Lattice gas on the square-kagome lattice, with a hard core, V₃, V₄, V₅ and ε_B

The infinite square-kagome lattice has sites (−1,−1), (1,−1), (−1,1), (1,1) of type A and (3,0), (0,3) of type B, repeated with periods (6,0) and (0,6), with metric R² = x² + y². Each site has an occupation n = 0 or 1, and H = Σ V nᵢnⱼ, counting each pair once, with couplings labelled by symmetry class. No two particles may form a pair of class 1 or 2. A particle also costs ε_B on type B.

class | R² | example | pairs per site
1 | 4 | (−1,1) to (1,1), A–A | 2/3
2 | 5 | (1,1) to (3,0), A–B | 4/3
3 | 8 | (−1,−1) to (1,1), A–A | 1/3
4 | 16 | (1,1) to (5,1), A–A | 2/3
5 | 17 | (1,1) to (−3,0), A–B | 4/3

Bound the least energy per site E₀ at each density θ from 0 to close packing, for (V₃, V₄, V₅, ε_B) = (20, −7, 7, 17), (20, 2, 3, 15) and (6, −1, 1, 0).

With spatial averages θ = ⟨n⟩ and P = ⟨nᵢnⱼ⟩, the energy per site is E = (1/3)V₃P₃ + (2/3)V₄P₄ + (4/3)V₅P₅ + (1/3)ε_B θ_B. An inequality that holds in every state of a small cluster can be averaged over all the cluster's symmetry images. That makes it a linear constraint on these moments in any configuration, periodic or not. Below, a, b, c, … are the values on a cluster's sites, in order, and brackets give the classes of their pairs. Coexisting domains of two structures attain the chord between their points (θ, E). Kanamori's method proves a chord to be E₀ by writing E minus the chord as a sum of nonnegative terms. Overall θ = (2θ_A + θ_B)/3.

For (20, −7, 7, 17), E = (17/3)θ_B + (20/3)P₃ − (14/3)P₄ + (28/3)P₅. A search of periodic cells suggests these structures, with moments (θ_A, θ_B, P₃, P₄, P₅):
I: the empty lattice; (0, 0, 0, 0, 0); θ = 0, E = 0
II: particles only at (1,1), (5,1), (1,5), (5,5), with periods (12,0), (0,12) (24-site cell); (1/4, 0, 0, 1/4, 0); θ = 1/6, E = −7/6
III: particles only where x + y ≡ 0 mod 4 (12-site cell); (1/2, 0, 1/2, 1/2, 0); θ = 1/3, E = 1

On the pair a (1,1), b (5,1) [types AA; in class 4], L₁ = ⟨b(1−a)⟩ = θ_A − P₄ ≥ 0.
Chord I–II is exact, as E + 7θ = (14/3)L₁ + 8θ_B + (20/3)P₃ + (28/3)P₅ ≥ 0.
On the square a (−1,−1), b (1,−1), c (−1,1), d (1,1) [types AAAA; ab, ac, bd, cd excluded; ad, bc in class 3], the integer N = a+b+c+d has ⟨N⟩ = 4θ_A and ⟨N²⟩ = 4θ_A + 4P₃, so (N−1)(N−2) ≥ 0 gives L₂ = 1 − 4θ_A + 2P₃ ≥ 0.
Chord II–III is exact, as E − (13θ − 10/3) = (14/3)L₁ + (10/3)L₂ + (4/3)θ_B + (28/3)P₅ ≥ 0.
On (1,−1), (3,0), (1,1) [types ABA; all pairs excluded], only one particle fits, so L₃ = 1 − 2θ_A − θ_B ≥ 0.
Also 1/3 − θ = (1/3)L₃, so III is close-packed.

So at chemical potential μ the ground state has θ = 1/6 for −7 < μ < 13. A linear program at fixed θ also bounds E₀, starting from the range that the one-site moments leave each term alone (Fréchet's inequalities). The table gives its bound at the θ of II and III as larger clusters are admitted, and the worst gap there, relative to |E| = 7/6 of II.

θ | 1/6 | 1/3 | gap
each term alone (Fréchet) | −7/6 | −7/3 | 286%
plus L on ≤ 3 sites | −7/6 | −7/3 | 286%
plus L on ≤ 4 sites | −7/6 | 1 | 0

For (20, 2, 3, 15), E = 5θ_B + (20/3)P₃ + (4/3)P₄ + 4P₅. The candidates are:
I: θ = 0, E = 0
IV: particles only where x − y ≡ 1 mod 3 (6-site cell); (1/4, 0, 0, 0, 0); θ = 1/6, E = 0
V: particles only where x + y ≡ 1, 2 mod 3 (6-site cell); (1/2, 0, 1/2, 0, 0); θ = 1/3, E = 10/3

Chord I–IV is exact, as E = 5θ_B + (20/3)P₃ + (4/3)P₄ + 4P₅ ≥ 0.
On a (−1,−1), b (1,−1), c (3,0), d (−1,1), e (1,1) [types AABAA; ab, ad, bc, be, ce, de excluded; ae, bd in 3; ac, cd in 5], N = a+b+c+d+e has ⟨N⟩ = 4θ_A + θ_B and ⟨N²⟩ = 4θ_A + θ_B + 4P₃ + 4P₅, so (N−1)(N−2) ≥ 0 gives L₄ = 1 − 4θ_A − θ_B + 2P₃ + 2P₅ ≥ 0.
Chord IV–V is exact, as E − (20θ − 10/3) = (5/3)L₂ + (5/3)L₄ + (4/3)P₄ + (2/3)P₅ ≥ 0.
So θ = 1/6 for 0 < μ < 20. At θ = 1/3 the linear program's bound, with Fréchet's inequalities always kept, drops from 10/3 to 3 without L₂ and 5/2 without L₄. No other single L matters there.

For (6, −1, 1, 0), E = 2P₃ − (2/3)P₄ + (4/3)P₅. The candidates are:
I: θ = 0, E = 0
II: θ = 1/6, E = −1/6
VI: vacancies on type A and particles on type B; (0, 1, 0, 0, 0); θ = 1/3, E = 0

Chord I–II is exact, as E + θ = (2/3)L₁ + (1/3)θ_B + 2P₃ + (4/3)P₅ ≥ 0.
Chord II–VI is exact, as E − (θ − 1/3) = (2/3)L₁ + (1/3)L₄ + (4/3)P₃ + (2/3)P₅ ≥ 0.
So θ = 1/6 for −1 < μ < 1.

The searches whose results were kept took under 0.01 s, with candidate clusters and inequalities already listed.